Grand potential of free fermions on a three-dimensional net with coordination 4 and 6 at T = 1/2

The infinite net has sites A, B, C and D in each cell (r₁,r₂,r₃). The bonds are A–B, A–B(−1,0,0), A–B(0,−1,0), A–D(0,0,−1), B–C, B–C(0,1,0), B–C(−1,1,0), C–D, C–D(1,0,0), C–D(1,−1,0) and their translates, where a bare letter means cell 0. Spinless fermions hop with the one-particle matrix h, whose elements are −1 on every bond, with site energies 2 measured from the chemical potential. With Boltzmann's constant 1, bound W = 1 − T ln 2 − Ω, where Ω is the grand potential per site.

Bounds are rounded outwards (lower ones down, upper ones up), and the gaps between them come from the printed numbers.

Over h's eigenvalues ε, Ω = ⟨ε⟩/2 − T⟨ln 2cosh(ε/2T)⟩. So W is the mean of g(x) = (1/2) ln cosh(√x) over the spectrum of x = h². As a sum of T ln(1 + x/ν²) over Matsubara frequencies ν, g has derivatives of alternating sign. The absolute entries of h map the site weights (2, 3, 3, 2) to (15, 21, 21, 15), at most 15/2 times as much, so x ≤ 225/4.

Summing the squares in a row of hᵏ gives the diagonal of h²ᵏ.
At A and D, h²: 2² + 4×1² = 8; h⁴: 8² + 4×4² + 3×2² + 12×1² = 152; h⁶: 32² + 3×23² + 19² + 3×12² + 13×6² + 3×4² + 6×3² + 15×2² + 6×1² = 4040; h⁸: 152² + 3×120² + 88² + 3×86² + 48² + 3×46² + 6×43² + 3×40² + 3×32² + 6×24² + 15×16² + 6×9² + 6×8² + 5×6² + 6×4² + 24×3² + 6×2² + 6×1² = 132542.
At B and C, h²: 2² + 6×1² = 10; h⁴: 10² + 6×4² + 9×2² + 6×1² = 238; h⁶: 44² + 3×27² + 3×23² + 9×12² + 9×6² + 3×4² + 6×3² + 12×2² + 6×1² = 7486.

For k = 0, 1, …, the moments mₖ = ⟨xᵏ⟩ begin 1, 9, 195, 5763, 200547, 7641789, 307324371, 12800461725. The means of (225/4 − x)xᵏ begin 189/4, 1245/4, 20823/4, 494487/4, 14555919/4, 490105041/4.

A Gauss, Radau or Lobatto rule replaces the spectrum by a few weighted nodes with the same moments up to order K, fixing none, one or both ends of x's range as nodes. The others are the roots of a polynomial that is orthogonal under the weight which vanishes at those ends. The rule integrates a Hermite interpolant of g, whose remainder has one sign, so rules with a node at 0 give lower bounds and the others upper bounds.
K = 1: Lobatto gives (21/25) g(0) + (4/25) g(225/4), so W ≥ 0.544.
   Gauss gives g(9), so W ≤ 1.155.
K = 2: Radau gives (38/65) g(0) + (27/65) g(65/3), so W ≥ 0.822.
   Radau gives 0.9514 g(415/63) + 0.04858 g(225/4) ≈ 0.8940 + 0.1653, so W ≤ 1.060.
K = 3: Lobatto gives 0.5092 g(0) + 0.47083 g(6941/415) + 0.02000 g(225/4) ≈ 0 + 0.7997 + 0.0681, so W ≥ 0.867.
   Gauss, from the roots of 19x² − 668x + 2307, gives 0.8132 g(3.882) + 0.1868 g(31.28) ≈ 0.527 + 0.458, so W ≤ 0.985.
K = 4: Radau, from the roots of 769x² − 37841x + 327472, gives 0.4179 g(0) + 0.4896 g(11.21) + 0.09245 g(38.00) ≈ 0 + 0.650 + 0.253, so W ≥ 0.903.
   Radau, from the roots of 132529x² − 3751856x + 10113277, gives 0.745347 g(3.017) + 0.244627 g(25.293) + 0.0100262 g(225/4) ≈ 0.4004 + 0.5304 + 0.0341, so W ≤ 0.965.
K = 5: Lobatto, from the roots of x² − 42.9876x + 321.802, gives 0.3884 g(0) + 0.48529 g(9.6540) + 0.121676 g(33.3336) + 0.004606 g(225/4) ≈ 0 + 0.58622 + 0.30908 + 0.01568, so W ≥ 0.910.
   Gauss, from the roots of 68429x³ − 4087306x² + 54455252x − 87428925, gives 0.62030 g(1.8561) + 0.3184 g(16.73) + 0.06128 g(41.14) ≈ 0.2273 + 0.5409 + 0.1753, so W ≤ 0.944.

Gaps are relative to the last row's midpoint, W ≈ 0.928, and some odd K are skipped.
K | W ≥ | W ≤ | gap/W
6 | 0.919 | 0.939 | 2.2%
7 | 0.922 | 0.933 | 1.2%
8 | 0.9250 | 0.9313 | 0.68%
10 | 0.9268 | 0.9291 | 0.25%
12 | 0.92755 | 0.92833 | 0.084%
14 | 0.92777 | 0.92807 | 0.032%
These rules and 14 exact moments took 0.6 s. The high-temperature series begins 9/4 − 65/8 + 1921/30 − 378811/560 ≈ −618.3, with growing terms. At K = 8, knowing only x ≤ 225/2 gives W ≤ 0.9321, and having no ceiling W ≤ 0.9328, which multiply the gap by 1.1 and 1.2.

Now reverse the hopping's sign on the B–C(−1,1,0) bonds.
At A and D, h²: 2² + 4×1² = 8; h⁴: 8² + 4×4² + 2² + 12×1² = 144; h⁶: 32² + 2×21² + 2×19² + 12² + 12×6² + 2×3² + 12×2² + 10×1² = 3280.
At B and C, h²: 2² + 6×1² = 10; h⁴: 10² + 6×4² + 3×2² + 6×1² = 214; h⁶: 44² + 2×23² + 2×21² + 2×19² + 3×12² + 6×6² + 2×3² + 11×2² + 10×1² = 5318.
The moments become 1, 9, 179, 4299, 113667, 3191269, …, first differing at m₂. With the same K for both models, it takes K = 10 to prove that this raises Ω, by W ≤ 0.9265 against the old bound, W ≥ 0.9268.